Ground-state phase diagram of the Ising model on the body-centred tetragonal lattice

The infinite body-centred tetragonal lattice consists of the integer points (x, y, z) with all three coordinates even or all odd, with metric R² = x² + y² + 3z². Each site has a spin σ = ±1, and H = Σ J σᵢσⱼ − Σ h σᵢ, counting each pair once, with couplings labelled by symmetry class.

class | R² | example | pairs per site
1 | 4 | (0,0,0) to (2,0,0) | 2
2 | 5 | (0,0,0) to (1,1,1) | 4
6 | 16 | (0,0,0) to (2,0,2), Δz = ±2 | 4

Bound the ground-state energy per site, E₀, for all real J₁, J₂, J₆ and h.

With spatial averages M = ⟨σ⟩ and C = ⟨σᵢσⱼ⟩, the energy per site is E = −hM + 2J₁C₁ + 4J₂C₂ + 4J₆C₆. An inequality that holds in every state of a small cluster can be averaged over all the cluster's symmetry images. That makes it a linear constraint on these moments in any configuration, periodic or not. Below, a, b, c, … are the values on a cluster's sites, in order, and brackets give the classes of their pairs. A star marks the image under reversal of all spins.

On the pair a (0,0,0), b (2,0,2) [in class 6], L₁ = ⟨(1−a)(1−b)⟩ = 1 − 2M + C₆ ≥ 0.
On (0,0,0), (1,1,1) [in class 2], L₂ = ⟨(1−a)(1−b)⟩ = 1 − 2M + C₂ ≥ 0.
On (0,0,0), (2,0,0) [in class 1], L₃ = ⟨(1−a)(1−b)⟩ = 1 − 2M + C₁ ≥ 0.
On the triangle a (0,0,0), b (1,1,1), c (2,0,2) [ab, bc in class 2; ac in 6], ⟨(a−b+c)²⟩ = 3 − 4C₂ + 2C₆ ≥ 1, as the sum is odd, so L₄ = 1 − 2C₂ + C₆ ≥ 0.
On the sites of L₄, (a+b+c)² ≥ 1 gives L₅ = 1 + 2C₂ + C₆ ≥ 0.
On (0,0,0), (2,0,0), (1,1,1) [ab in 1; ac, bc in 2], (a+b−c)² ≥ 1 gives L₆ = 1 + C₁ − 2C₂ ≥ 0.
On the tetrahedron a (0,0,0), b (2,0,0), c (1,−1,1), d (1,1,1) [ab, cd in 1; ac, ad, bc, bd in 2], ⟨(a+b+c+d−1)²⟩ = 5 − 8M + 4C₁ + 8C₂ ≥ 1, so L₇ = 1 − 2M + C₁ + 2C₂ ≥ 0.
On the rhombus a (1,−1,−1), b (0,0,0), c (2,0,0), d (1,1,1) [bc in 1; ab, ac, bd, cd in 2; ad in 6], ⟨(a+b+c+d−1)²⟩ = 5 − 8M + 2C₁ + 8C₂ + 2C₆ ≥ 1, so L₈ = 2 − 4M + C₁ + 4C₂ + C₆ ≥ 0.

These and their starred images, with the obvious 1 − C₁ ≥ 0 and 1 − C₆ ≥ 0, enclose a polytope with 12 vertices, listed here up to reversal. As E is linear, its least value at a vertex bounds E₀ from below.

vertex | k with Lₖ = 0 | M | C₁ | C₂ | C₆ | E
I | 1, 2, 3, 4, 6 | 1 | 1 | 1 | 1 | 2J₁ + 4J₂ + 4J₆ − h
II | 2, 2*, 5, 7, 7*, 8, 8* | 0 | 1 | −1 | 1 | 2J₁ − 4J₂ + 4J₆
III | 1, 1*, 3, 3*, 4, 5, 6, 7, 7*, 8, 8* | 0 | −1 | 0 | −1 | −2J₁ − 4J₆
IV | 1, 2, 5, 8 | 1/3 | 1 | −1/3 | −1/3 | (6J₁ − 4J₂ − 4J₆ − h)/3
V | 2, 3, 7 | 1/2 | 0 | 0 | 1 | (8J₆ − h)/2
VI | 1, 2, 3, 7, 8 | 1/2 | 0 | 0 | 0 | −h/2
VII | 1, 1*, 4, 5 | 0 | 1 | 0 | −1 | 2J₁ − 4J₆
VIII | 3, 3*, 6, 7, 7* | 0 | −1 | 0 | 1 | 4J₆ − 2J₁

Periodic structures realize these:
I: σ = +1 everywhere.
II: σ = −1 only where x ≡ 0 mod 2 (2-site cell).
III: σ = −1 only where x − y ≡ 0 mod 4 (2-site cell).
IV: σ = −1 only where z ≡ 0 mod 3 (3-site cell).
V: σ = −1 only where x + y + z ≡ 0 mod 4 (4-site cell).
VI: σ = −1 only at (0,0,0), with periods (2,2,0), (2,−2,0), (0,0,2) (4-site cell).
VII: σ = −1 only where z ≡ 0, 1 mod 4 (4-site cell).
VIII: σ = −1 only where x + y + z ≡ 0, 1 mod 4 (4-site cell).

As all 12 are realized, the bound is always exact. A realized vertex is a ground state wherever no adjacent vertex (in brackets) is lower, for example:
VI: 4J₁ + 8J₂ + 8J₆ ≥ h (I), 4J₁ + 8J₆ + h ≥ 8J₂ (II), h ≥ 4J₁ + 8J₆ (III), 12J₁ + h ≥ 8J₂ + 8J₆ (IV), J₆ ≥ 0 (V).
VII: 4J₂ + 8J₆ ≥ h (I), 4J₂ + 8J₆ + h ≥ 0 (I*), J₁ ≤ 0 (III), 8J₆ ≥ 4J₂ + h (IV), 8J₆ + h ≥ 4J₂ (IV*).
VIII: 4J₁ + 4J₂ ≥ h (I), 4J₁ + 4J₂ + h ≥ 0 (I*), J₁ ≥ J₂ (II), J₆ ≤ 0 (III), 4J₁ ≥ h (V), 4J₁ + h ≥ 0 (V*).

The last table starts from the box in which each moment has its own range, and admits the Lₖ by cluster size. It counts the region's vertices and those that a structure realizes. The searches whose results were kept took 0.01 s, with candidate clusters and inequalities already listed.

inequalities | vertices | realized | relative volume
none | 16 | 2 | 8.35
up to 2 sites | 9 | 3 | 2.09
up to 3 sites | 11 | 8 | 1.18
up to 4 sites | 12 | 12 | 1.00